Anticommutation bounds for the Γ model on an 8-site fragment of the simple cubic lattice

With Pauli matrices X, Y, Z on 8 sites, H is the sum of
−YᵢZⱼ − ZᵢYⱼ on i–j = 1–4, 2–6, 3–7
−XᵢZⱼ − ZᵢXⱼ on i–j = 2–3, 5–8, 6–7
−XᵢYⱼ − YᵢXⱼ on i–j = 1–2, 7–8
Bound its lowest eigenvalue E₀.

Bounds, including those on the stars' eigenvalues, are rounded outwards (lower ones down, upper ones up). Percentages come from the printed bounds.

The 16 terms alone give E₀ ≥ −16×1 = −16. If strings P anticommute in pairs, (Σ cP)² = Σ c². Split H into such groups, and add up their minima:
  −Y₂Z₆ − Z₂X₃ − Y₁X₂ ≥ −√3
  −Z₂Y₆ − X₂Z₃ − X₁Y₂ ≥ −√3
  −Y₃Z₇ − Z₆X₇ − Y₇X₈ ≥ −√3
  −Z₃Y₇ − X₆Z₇ − X₇Y₈ ≥ −√3
  the 4 terms left, one by one, ≥ −4
So E₀ ≥ −4×1 − 4×√3 ≥ −10.929.

Halving some terms between two groups does better:
  −Y₁Z₄ − 0.5X₁Y₂ ≥ −√1.25
  −Z₁Y₄ − 0.5Y₁X₂ ≥ −√1.25
  −Y₂Z₆ − Z₂X₃ − 0.5Y₁X₂ ≥ −1.5
  −Z₂Y₆ − X₂Z₃ − 0.5X₁Y₂ ≥ −1.5
  −Y₃Z₇ − Z₆X₇ − 0.5Y₇X₈ ≥ −1.5
  −Z₃Y₇ − X₆Z₇ − 0.5X₇Y₈ ≥ −1.5
  −X₅Z₈ − 0.5Y₇X₈ ≥ −√1.25
  −Z₅X₈ − 0.5X₇Y₈ ≥ −√1.25
So E₀ ≥ −4×√1.25 − 4×1.5 ≥ −10.473.

Or split H into stars, each with half of each of one site's bonds. Their lowest eigenvalues are at least −1.367 for {1,3,6,8}, −1.708 for {2,7} and −1 for {4,5}, so E₀ ≥ −10.884.

From above, take a stabilizer state with Y₁Z₄ = Z₁Y₄ = X₂Z₃ = Z₂X₃ = X₅Z₈ = Z₅X₈ = X₆Z₇ = Z₆X₇ = +1. The other 8 terms average 0, as each anticommutes with one of these (Y₂Z₆ with X₂Z₃, Z₂Y₆ with X₂Z₃, Y₃Z₇ with X₂Z₃, Z₃Y₇ with Z₂X₃, X₁Y₂ with Y₁Z₄, Y₁X₂ with Z₁Y₄, X₇Y₈ with X₅Z₈, Y₇X₈ with X₅Z₈). So E₀ ≤ −8×1 = −8.

Diagonalization certifies −9.59601 ≤ E₀ ≤ −9.59600. Relative to that upper bound, the groups are 9.1% off, the stars 13% and the stabilizer state 17%. A moment bound minimizes ⟨H⟩ requiring only ⟨O†O⟩ ≥ 0, for O in the span of 1 and:
  the 24 single Paulis (252 moments after symmetry): no gain over −16
  the 16 terms, knowing only which anticommute (Lovász): E₀ ≥ −10.453, 8.9% off
  the terms, with their true products (106 moments): E₀ ≥ −10.453, 8.9% off
  + all strings on a site or bond (1629 moments, 1 s): E₀ ≥ −9.728, 1.4% off
  + products of touching terms (2349 moments, 4 s): E₀ ≥ −9.623, 0.28% off
  + products of any two terms (4061 moments, 19 s): E₀ ≥ −9.5993, 0.034% off

Uncertified means of each type of term:
term | Lovász | last relaxation | a ground state
YZ | 0.743 | 0.688 | 0.689
ZY | 0.743 | 0.677 | 0.678
XZ | 0.743 | 0.677 | 0.678
ZX | 0.743 | 0.688 | 0.689
XY | 0.383 | 0.301 | 0.298
YX | 0.383 | 0.404 | 0.401